Bounds on the spin states of a linear bridge between formally t₂g³ and t₂g⁴ ions

The cluster has eight orbitals and 11 electrons, with model parameters in eV:
- ions A and B: orbitals xz, yz and xy at ε = −12.9, with xz and yz raised by 0.3; U = 5, J = 0.8
- ligand L: orbitals x and y at ε = −6; U = 4, J = 1.2
Each atom has Σ εᵢnᵢ + U Σ nᵢ↑nᵢ↓, plus Kanamori's (U − 5J/2)nᵢnⱼ − 2J Sᵢ·Sⱼ + J(c†ᵢ↑c†ᵢ↓cⱼ↓cⱼ↑ + h.c.) for each pair of its orbitals. The hopping −t Σσ (c†ᵢσ cⱼσ + h.c.) has t = 0.4 for A(xz)–L(x), A(yz)–L(y), B(xz)–L(x) and B(yz)–L(y).

E(S) is this finite model's lowest energy with total spin S, measured from −74.8 eV, the rounded minimum without hopping. Which spin is lowest, and how much of the Hilbert space does a proof need?

Bounds are rounded outwards (lower ones down, upper ones up, after a tiny safety margin that can shift even round values). Unless stated otherwise, differences and percentages come from the printed numbers.

Write n(s) for an atom with n electrons and spin s. The atomic multiplets used below are
- A and B: 3(3/2) at −30.3; 3(1/2) at −27.954 and −26.246; 4(1) at −31.4 and −31.1; 4(0) at −29.8 and −29.436; 5(1/2) at −29.6 and −29.3
- L: 2(1) at −11.6; 2(0) at −9.2 and −6.8; 3(1/2) at −12; 4(0) at −12

Sort the states of spin S into classes by the multiplet on each atom, merging classes that differ by a symmetry of the bond pattern. If a state's parts have lengths xₖ, then ⟨H⟩ ≥ Σ fₖxₖ² − 2Σ τₖₗxₖxₗ, where fₖ is class k's atomic energy and τₖₗ, for l < k, is the norm of the hopping between two classes. So this comparison matrix's lowest eigenvalue bounds E(S) from below. H also conserves the parity of the electron count in each of {A(xz), L(x), B(xz)}, {A(yz), L(y), B(yz)}, A(xy) and B(xy), so each parity sector can have its own matrix, and E(S) is at least the least of their bounds. Numerically a lowest state lies in (odd, even, even, even) for S = 1/2, (even, odd, even, even) for S = 3/2 and (even, even, even, odd) for S = 5/2. There the matrix has 53 classes for S = 1/2, 20 classes for S = 3/2 and six classes for S = 5/2, of which the table lists the main ones.

class | A L B | f | τ to earlier rows, S = 1/2 | τ to earlier rows, S = 3/2 | τ to earlier rows, S = 5/2 | x² at the bound, S = 3/2 | true weight
1 | 4(1) 3(1/2) 4(1) | 0 | – | – | no such state | 0.856 | 0.918
2 | 4(1) 3(1/2) 4(1) | 0.3 | no such state | no such state | – | – | –
3 | 4(1) 4(0) 3(3/2) | 1.1 | no such state | no such state | 0.566 to 2 | – | –
4 | 4(1) 3(1/2) 4(0) | 1.6 | – | – | no such state | 0.019 | 0.006
5 | 4(1) 3(1/2) 4(0) | 1.964 | – | – | no such state | 0.005 | 0.001
6 | 5(1/2) 2(1) 4(1) | 2.2 | 0.490 to 1, 0.490 to 4, 0.234 to 5 | 0.529 to 1, 0.490 to 4, 0.234 to 5 | no such state | 0.061 | 0.025
7 | 5(1/2) 2(1) 4(1) | −29.6 − 11.6 − 31.1 + 74.8 = 2.5 | no such state | no such state | 0.400 to 2 | – | –
8 | 5(1/2) 2(1) 4(1) | −29.3 − 11.6 − 31.4 + 74.8 = 2.5 | no such state | no such state | 0.566 to 2 | – | –
9 | 5(1/2) 3(1/2) 3(3/2) | 2.9 | no such state | no such state | 0.566 to 3, 0.400 to 7 | – | –
10 | 4(1) 4(0) 3(1/2) | 3.446 | 0.465 to 1, 0.329 to 4, 0.325 to 5 | 0.520 to 1, 0.329 to 4, 0.325 to 5 | no such state | 0.023 | 0.022
11 | 5(1/2) 2(0) 4(1) | 4.6 | 0.566 to 1, 0.400 to 4, 0.191 to 5 | 0.632 to 1, 0.400 to 4, 0.191 to 5 | no such state | 0.020 | 0.017
12 | 4(1) 4(0) 3(1/2) | 5.154 | 0.322 to 1, 0.228 to 4, 0.134 to 5 | 0.360 to 1, 0.228 to 4, 0.134 to 5 | no such state | 0.005 | 0.005
13 | 5(1/2) 3(1/2) 3(1/2) | 5.246 | 0.569 to 6, 0.566 to 10, 0.329 to 11 | 0.465 to 6, 0.566 to 10, 0.329 to 11 | no such state | 0.003 | 0.0009
14 | 5(1/2) 2(0) 4(1) | 7 | 0.400 to 1, 0.283 to 4, 0.135 to 5, 0.329 to 13 | 0.447 to 1, 0.283 to 4, 0.135 to 5, 0.329 to 13 | no such state | 0.005 | 0.004
the rest | … | … | … | … | … | 0.003 | 0.0009

With their entries unrounded, the whole matrices' lowest eigenvalues are at least −0.337, −0.385 and −0.169. Next, keep all states below a cut in f. Alone they give an upper bound. Keeping their coupling to the rest, whose own block is replaced by floors from its comparison matrix, gives a lower bound. For S = 3/2 the cuts keep 36, 158, 360, 438 and 504 of 504 states. The last row is a verified diagonalization, and the others took 6.7 s in all.

method | E(1/2) | E(3/2) | E(5/2)
classes by charge alone | ≥ −0.899 | ≥ −0.767 | ≥ −0.513
classes by multiplet | ≥ −0.473 | ≥ −0.473 | ≥ −0.169
classes by multiplet and parity | ≥ −0.406 | ≥ −0.405 | ≥ −0.169
cut at 1 eV | [−0.406, 0.001] | [−0.405, 0.001] | [−0.169, 0.001]
cut at 3 eV | [−0.394, −0.131] | [−0.402, −0.146] | [−0.169, −0.167]
cut at 6 eV | [−0.265, −0.226] | [−0.284, −0.246] | [−0.169, −0.167]
cut at 10 eV | [−0.256, −0.253] | [−0.279, −0.276] | [−0.169, −0.168]
cut at 16 eV | [−0.256, −0.255] | [−0.279, −0.278] | [−0.169, −0.168]
all states | [−0.2554, −0.2553] | [−0.2783, −0.2782] | [−0.1682, −0.1681]

For S = 3/2 the multiplet bound in the sector shown misses the last row's upper end by 0.1068 eV, or 38% of |E(3/2)|, which measures the gain from hopping. Making the true state's couplings between classes all negative accounts for 4% of the unrounded slack; that part is interference around loops of classes. The ground state is a quartet, and the doublet is 22.8 to 23.0 meV higher. Given its upper bound, the rows down to the cut at 6 eV already exclude the other spins shown.

With every hopping scaled, the bound by multiplet and parity and a numerical eigenvector give these brackets.

factor | E(1/2) | E(3/2) | E(5/2) | width/|E(3/2)|
0.25 | [−0.0180, −0.0155] | [−0.0219, −0.0171] | [−0.00906, −0.00905] | 28%
0.5 | [−0.075, −0.062] | [−0.090, −0.068] | [−0.03579, −0.03578] | 32%
1.5 | [−1.126, −0.747] | [−1.107, −0.689] | [−0.58243, −0.58242] | 61%
2 | [−2.029, −1.351] | [−1.945, −1.237] | [−1.04105, −1.04104] | 57%